Extinction rate of an epidemic with temporary immunity

Each site of an infinite chain is empty (0) or holds a particle (infected, I, or recovered and immune, R). Strings of adjacent sites change as follows:
I → R at rate 1
R → 0 at rate 1
I0 → II and 0I → II at rate 0.5 each
I0 → 0I and 0I → I0 at rate 1 each
Bound the gap α above the empty state: the supremum of the rates at which the mean particle number decays exponentially from every finite start.

Bounds are rounded outwards (lower ones down, upper ones up). The percentage width comes from the printed bounds.

Let [w] count the occurrences of a pattern w, with * for any site, and let a prime denote the expected rate of change. Empty sites can be eliminated, as in [I0] = [I] − [II] − [IR]. Then
[I]′ = −[II] − 0.5[IR] − 0.5[RI]
[R]′ = [I] − [R]
[II]′ = [I] − 5[II] − 0.5[IR] − 0.5[RI] + 3[I*I] − [III] + [IIR] − 3[IRI] + [RII]
[IR]′ = [II] − 3[IR] + 1.5[I*R] − 0.5[IIR] − 1.5[IRR] + [RIR]
[RI]′ = [II] − 3[RI] + 1.5[R*I] − 0.5[RII] + [RIR] − 1.5[RRI]

Lower bounds. These equations need not close. It is enough to find a combination F, at least a multiple of the particle number, with F′ ≤ −γF in every finite configuration; then α ≥ γ.
- F = 100[I] + [R] has F′ = [I] − [R] − 100[II] − 50[IR] − 50[RI]. On the configurations I, R, II, IR, RI, RR, −F′/F is −0.01, 1.00, 0.49, 0.50, 0.50, 1.00. In general −F′ + 0.01F = 1.01[R] + 100[II] + 50[IR] + 50[RI] ≥ 0, which does not show decay.
- F = 50[I] + [R] − 13[II] − 7[IR] − 7[RI] = 36[I] + [R] + 7[0I] + 7[I0] + [II] has F′ = −12[I] − [R] + [II] + 2.5[IR] + 2.5[RI] − 39[I*I] − 10.5[I*R] + 13[III] − 9.5[IIR] + 39[IRI] + 10.5[IRR] − 10.5[R*I] − 9.5[RII] − 14[RIR] + 10.5[RRI]. On the configurations I, R, II, IR, RI, RR, −F′/F is 0.24, 1.00, 0.26, 0.24, 0.24, 1.00. In general −F′ − 0.22F = 0.78[R] + 3.86[II] + 0.04[IR] + 0.04[RI] + [0I0] + 39[I0I] + 10.5[I0R] + 25[III] + 19[IIR] + 10.5[R0I] + 19[RII] + 13[RIR] ≥ 0, so α ≥ 0.22.

Upper bounds. Ending the process once its particles span more than 2 sites only speeds the decay. The shapes I, R, II, IR, RI, RR then have the generator G = [[−2,1,1,0,0,0], [0,−1,0,0,0,0], [0,0,−5,1,1,0], [1,0,0,−3.5,0,1], [1,0,0,0,−3.5,1], [0,2,0,0,0,−2]]. The vector f = (5, 3, 2, 4, 4, 6) has −Gf = (5, 3, 2, 3, 3, 6) ≤ 1.00f, so α ≤ 1.00. Widths 1, 2, 3, 5, 7 with f optimized give 1.00, 1.00, 1.00, 0.785, 0.614 (the last in 1 s).

An F with F′ ≥ −γF likewise gives α ≤ γ. Linear programs over the patterns up to each length, verified in integers, give:
length | α ≥ | α ≤ | seconds
1 | fails (≈ −0.0010) | 1.00 | 0.2
2 | 0.266 | 0.870 | 0.2
3 | 0.398 | 0.731 | 0.3
4 | 0.446 | 0.637 | 0.6
5 | 0.461 | 0.578 | 5

So 0.461 ≤ α ≤ 0.578, a width of 20% of the upper bound. Of the lengths tried, 2 is the first to prove exponential extinction.